Checking a proposed bound for six Pauli strings on four qubits

Each site has a spin ½ with Pauli matrices X, Y, Z, and a string is a product of these. A bound on the lowest eigenvalue E₀ is claimed by adding the numbered lines. Is the proof sound, and is the claim true?
  (a) H = −X₃ − Y₁Z₃ + Y₂X₃ + Z₃Z₄ + X₁X₂Y₃ − Z₂Y₃Y₄
    (1) −X₃ − Y₁Z₃ − Z₂Y₃Y₄ ≥ −√3, as these anticommute
    (2) Y₂X₃ ≥ −1
    (3) X₁X₂Y₃ + Z₃Z₄ ≥ −√2, as these anticommute
    Claim: E₀ ≥ −1 − √2 − √3
  (b) H = 3X₃ + 3Y₁Z₃ + 3Y₂X₃ − 2Z₃Z₄ + 2X₁X₂Y₃ − Z₂Y₃Y₄
    (1) 3X₃ + 2X₁X₂Y₃ − 2Z₃Z₄ ≥ −√17, as these anticommute
    (2) 3Y₂X₃ + 3Y₁Z₃ ≥ −3√2, as these anticommute
    (3) −Z₂Y₃Y₄ ≥ −1
    Claim: E₀ ≥ −1 − 3√2 − √17
  (c) H = 3X₃ + Y₁Z₃ − 2Y₂X₃ − 3Z₃Z₄ − 3X₁X₂Y₃ + Z₂Y₃Y₄
    (1) 3X₃ − 3X₁X₂Y₃ − 3Z₃Z₄ ≥ −3√3, as these anticommute
    (2) −2Y₂X₃ + Y₁Z₃ ≥ −√5, as these anticommute
    (3) Z₂Y₃Y₄ ≥ −1
    Claim: E₀ ≥ −1 − 3√3 − √5
  (d) H = −2X₃ − Y₁Z₃ − 2Y₂X₃ − 2Z₃Z₄ + 2X₁X₂Y₃ + 2Z₂Y₃Y₄
    (1) −2X₃ + 2X₁X₂Y₃ + 2Z₂Y₃Y₄ ≥ −2, as when one string is ±1 the rest have mean 0
    (2) −2Y₂X₃ − 2Z₃Z₄ ≥ −2, as when one string is ±1 the rest have mean 0
    (3) −Y₁Z₃ ≥ −1
    Claim: E₀ ≥ −5

Proved bounds are rounded outwards (lower ones down, upper ones up). Percentages come from the rounded numbers as printed.

(a) Line by line:
(1) (−X₃ − Y₁Z₃ − Z₂Y₃Y₄)² = 3, so the minimum is −√3.
(2) (Y₂X₃)² = 1, so the minimum is −1.
(3) (X₁X₂Y₃ + Z₃Z₄)² = 2, so the minimum is −√2.
The left sides add up to H. So the proof is sound, and E₀ ≥ −1 − √2 − √3 ≥ −4.1463.

For an upper bound, take these blocks side by side (unnormalized, with Z = 1 on ↑):
  |↑⟩ − i|↓⟩ on site 1, with ⟨X₁⟩ = 0, ⟨Y₁⟩ = −1
  3|↑↑↑⟩ + 2|↑↑↓⟩ + 7|↑↓↑⟩ − |↑↓↓⟩ − 3i|↓↑↑⟩ + 2i|↓↑↓⟩ − 7i|↓↓↑⟩ − i|↓↓↓⟩ on sites 2, 3 and 4, with ⟨X₃⟩ = 38/63, ⟨Z₃⟩ = −37/63, ⟨X₂Y₃⟩ = 0, ⟨Y₂X₃⟩ = −46/63, ⟨Z₃Z₄⟩ = −43/63, ⟨Z₂Y₃Y₄⟩ = 34/63
A term's mean is the product of its parts' means in the blocks. This gives ⟨H⟩ = −38/63 − (−1)·(−37/63) − 46/63 − 43/63 − 34/63 = −22/7 ≤ −3.1428.

Hence −4.1463 ≤ E₀ ≤ −3.1428, a gap of 32% of the trial energy's depth below the spectrum's mean (at 0). Numerically (uncertified) E₀ ≈ −3.4142, so the lower bound has 73% of the slack.

(b) Line by line:
(1) (3X₃ + 2X₁X₂Y₃ − 2Z₃Z₄)² = 17, so the minimum is −√17.
(2) (3Y₂X₃ + 3Y₁Z₃)² = 18, so the minimum is −3√2.
(3) (−Z₂Y₃Y₄)² = 1, so the minimum is −1.
The left sides add up to H. So the proof is sound, and E₀ ≥ −1 − 3√2 − √17 ≥ −9.3658.

For an upper bound, take these blocks side by side:
  (2 − 3i)|↑↑↑⟩ + (1 + 7i)|↑↑↓⟩ + (3 − 2i)|↑↓↑⟩ − 7|↑↓↓⟩ + (3 − 2i)|↓↑↑⟩ − 7|↓↑↓⟩ + (−2 + 3i)|↓↓↑⟩ + (−1 − 7i)|↓↓↓⟩ on sites 1, 2 and 3, with ⟨X₃⟩ = −16/25, ⟨Z₃⟩ = −73/125, ⟨Y₁Z₃⟩ = ⟨Y₂X₃⟩ = −88/125, ⟨Z₂Y₃⟩ = 0, ⟨X₁X₂Y₃⟩ = −62/125
  |↓⟩ on site 4, with ⟨Y₄⟩ = 0, ⟨Z₄⟩ = −1
This gives ⟨H⟩ = 3·(−16/25) + 3·(−88/125) + 3·(−88/125) − 2·(−73/125)·(−1) + 2·(−62/125) = −8.304.

Hence −9.3658 ≤ E₀ ≤ −8.304, a gap of 13% of the trial energy's depth below the spectrum's mean (at 0). Numerically E₀ ≈ −8.4388, so the lower bound has 87% of the slack.

(c) Line by line:
(1) (3X₃ − 3X₁X₂Y₃ − 3Z₃Z₄)² = 27, so the minimum is −3√3.
(2) (−2Y₂X₃ + Y₁Z₃)² = 5, so the minimum is −√5.
(3) (Z₂Y₃Y₄)² = 1, so the minimum is −1.
The left sides add up to H. So the proof is sound, and E₀ ≥ −1 − 3√3 − √5 ≥ −8.4323.

For an upper bound, take these blocks side by side:
  (1 − 3i)|↑↑↑⟩ + (2 + 5i)|↑↑↓⟩ + (−2 + 2i)|↑↓↑⟩ + 5|↑↓↓⟩ + (2 − 2i)|↓↑↑⟩ − 5|↓↑↓⟩ + (1 − 3i)|↓↓↑⟩ + (2 + 5i)|↓↓↓⟩ on sites 1, 2 and 3, with ⟨X₃⟩ = −23/36, ⟨Z₃⟩ = −1/2, ⟨Y₁Z₃⟩ = −7/12, ⟨Y₂X₃⟩ = 29/36, ⟨Z₂Y₃⟩ = 0, ⟨X₁X₂Y₃⟩ = 7/12
  |↓⟩ on site 4, with ⟨Y₄⟩ = 0, ⟨Z₄⟩ = −1
This gives ⟨H⟩ = 3·(−23/36) − 7/12 − 2·(29/36) − 3·(−1/2)·(−1) − 3·(7/12) = −265/36 ≤ −7.3611.

Hence −8.4323 ≤ E₀ ≤ −7.3611, a gap of 15% of the trial energy's depth below the spectrum's mean (at 0). Numerically E₀ ≈ −7.5219, so the lower bound has 85% of the slack.

(d) Line by line:
(1) (−2X₃ + 2X₁X₂Y₃ + 2Z₂Y₃Y₄)² = 12, so the minimum is −2√3, not −2. It is reached where no one string is ±1.
(2) (−2Y₂X₃ − 2Z₃Z₄)² = 8, so the minimum is −2√2, not −2. It is reached where no one string is ±1.
(3) (−Y₁Z₃)² = 1, so the minimum is −1.
The left sides add up to H. With lines (1) and (2) corrected, the argument proves only E₀ ≥ −2√3 − 2√2 − 1 = −1 − 2√2 − 2√3 ≥ −7.2926, against the claimed −5.

For an upper bound, take these blocks side by side:
  3|↑⟩ + (−3 − i)|↓⟩ on site 1, with ⟨X₁⟩ = −18/19, ⟨Y₁⟩ = −6/19
  −i|↑↑↑⟩ − 4i|↑↑↓⟩ + i|↑↓↑⟩ − 3i|↑↓↓⟩ − 3|↓↑↑⟩ + 2|↓↑↓⟩ + 7|↓↓↓⟩ on sites 2, 3 and 4, with ⟨X₃⟩ = 50/89, ⟨Z₃⟩ = −29/89, ⟨X₂Y₃⟩ = 38/89, ⟨Y₂X₃⟩ = 74/89, ⟨Z₃Z₄⟩ = 47/89, ⟨Z₂Y₃Y₄⟩ = −56/89
This gives ⟨H⟩ = −2·(50/89) − (−6/19)·(−29/89) − 2·(74/89) − 2·(47/89) + 2·(−18/19)·(38/89) + 2·(−56/89) ≤ −6.0130. That is below the claimed bound, so the claim is false.

Hence −7.2926 ≤ E₀ ≤ −6.0130, a gap of 21% of the trial energy's depth below the spectrum's mean (at 0). Numerically E₀ ≈ −6.3057, so the lower bound has 77% of the slack.